Replacing the long-range repulsion in the heptatrienyl cation by a short-range lower bound

The neutral parent is C₇H₉, with the SMILES [CH2]C=CC=CC=C. Its seven carbons, numbered in that order, have one π orbital each, and the six bonds are 1–2–…–7. The Hamiltonian is H = −t Σ hᵢⱼ + U Σ nᵢ↑nᵢ↓ + Σ Vᵢⱼ(nᵢ − 1)(nⱼ − 1), where hᵢⱼ = Σσ (c†ᵢσ cⱼσ + h.c.) hops along a bond. Here t = 2.4 eV and U = 11.26 eV. The geometry is idealized as flat, with bonds of 1.4 Å and 120° angles; 1–2–3–4, 2–3–4–5, 3–4–5–6 and 4–5–6–7 are trans. The last sum has each pair of atoms once. At r Å apart, Vᵢⱼ is Ohno's form U/√(1 + (Ur/14.4)²) rounded to 0.01 eV, which at the shortest distances gives 7.59 eV at 1.40 Å, 5.25 eV at 2.425 Å and 3.67 eV at 3.704 Å.

E₀ is the lowest energy of this finite Pariser–Parr–Pople model with six π electrons. How much of the repulsion can a short-range model keep, while staying below it as an operator?

Bounds are rounded outwards (lower ones down, upper ones up), and the uniform repulsion W is rounded down. Errors come from the printed numbers.

Up to one-body terms the repulsion is ½Σᵢⱼ Vᵢⱼnᵢnⱼ, with Vᵢᵢ = U. Its rows for inequivalent atoms are:
atom 1: 11.26, 7.59, 5.25, 3.67, 2.87, 2.31, 1.95
atom 2: 7.59, 11.26, 7.59, 5.25, 3.67, 2.87, 2.31
atom 3: 5.25, 7.59, 11.26, 7.59, 5.25, 3.67, 2.87
atom 4: 3.67, 5.25, 7.59, 11.26, 7.59, 5.25, 3.67

Put xᵢ = nᵢ − ρᵢ, with ρ = (0.73, 1.02, 0.74, 1.02, 0.74, 1.02, 0.73) rounded from the symmetry-averaged density of H's numerical ground state, so that Σxᵢ = 0; all eigenvalues below are on such neutral vectors. If V − W is positive semidefinite on them, dropping ½x·(V − W)x can only lower the energy. This is Onsager's argument, and it leaves the repulsion W and a one-body potential. The simpler model's ground state, tried in the full H, also gives an upper bound. A uniform on-site W can be as large as V's least eigenvalue, 2.439 eV, whose charge pattern is (0.10, −0.31, 0.49, −0.56, 0.49, −0.31, 0.10). With W = 2.43 eV, the dropped term's mean in H's numerical ground state is spread over V's eigenvectors as follows.

eigenvalue v | ⟨x²⟩ along it | ½(v − 2.43)⟨x²⟩
2.439 | 0.7655 | 0.003
2.601 | 0.6662 | 0.057
3.373 | 0.5744 | 0.271
5.012 | 0.4017 | 0.519
8.994 | 0.2055 | 0.674
16.097 | 0.0993 | 0.679

A small semidefinite program then chooses, for each of three ranges, a W that is positive semidefinite on neutral vectors and makes that mean nearly least, and V − W ⪰ 0 is checked exactly after rounding. The table has one entry of each symmetry class where some W isn't 0.

atom or pair | V | W on-site | W up to one bond | W up to two bonds
1 | 11.26 | 5.10 | 7.21 | 9.30
2 | 11.26 | 1.24 | 4.31 | 8.33
3 | 11.26 | 2.99 | 3.28 | 6.59
4 | 11.26 | 2.08 | 4.40 | 5.09
1–2 | 7.59 | 0 | 2.37 | 5.27
2–3 | 7.59 | 0 | 0.60 | 3.93
3–4 | 7.59 | 0 | 0.99 | 2.18
1–3 | 5.25 | 0 | 0 | 2.38
2–4 | 5.25 | 0 | 0 | 0.81
3–5 | 5.25 | 0 | 0 | 0.59

Each interacting model's energy is certified by Cholesky factorization in every spin sector, in about 0.09 s. The best determinant found, which breaks spin symmetry with |n↑ − n↓| up to 0.19, gives −14.936 eV, which is 0.892 eV above the last row's upper bound. Errors are measured from that bound, as shares of this correlation energy.

W | largest eigenvalue of V − W | dropped term's mean in H's state | Σ⟨nᵢ↑nᵢ↓⟩ in the simpler model | E₀ ≥ | E₀ ≤ | lower bound's error
none (Hartree) | 16.10 | 5.499 | 1.30 | −22.186 | −14.479 | 713%
uniform on-site | 13.67 | 2.203 | 1.07 | −18.334 | −15.388 | 281%
on-site | 13.21 | 1.695 | 1.03 | −17.756 | −15.494 | 216%
up to one bond | 8.88 | 0.930 | 1.00 | −16.831 | −15.738 | 112%
up to two bonds | 1.03 | 0.148 | 1.00 | −15.980 | −15.825 | 17%
all of V | 0.00 | 0.000 | 1.00 | −15.829 | −15.828 | –

Cutting V off in the fluctuations x, while keeping the one-body potential, isn't safe. Taking U alone or U and the bonds' Vᵢⱼ as W leaves least eigenvalues of −8.82 and −8.98 eV in V − W, and gives energies of about −8.489 and −18.158 eV, the first of which is above E₀.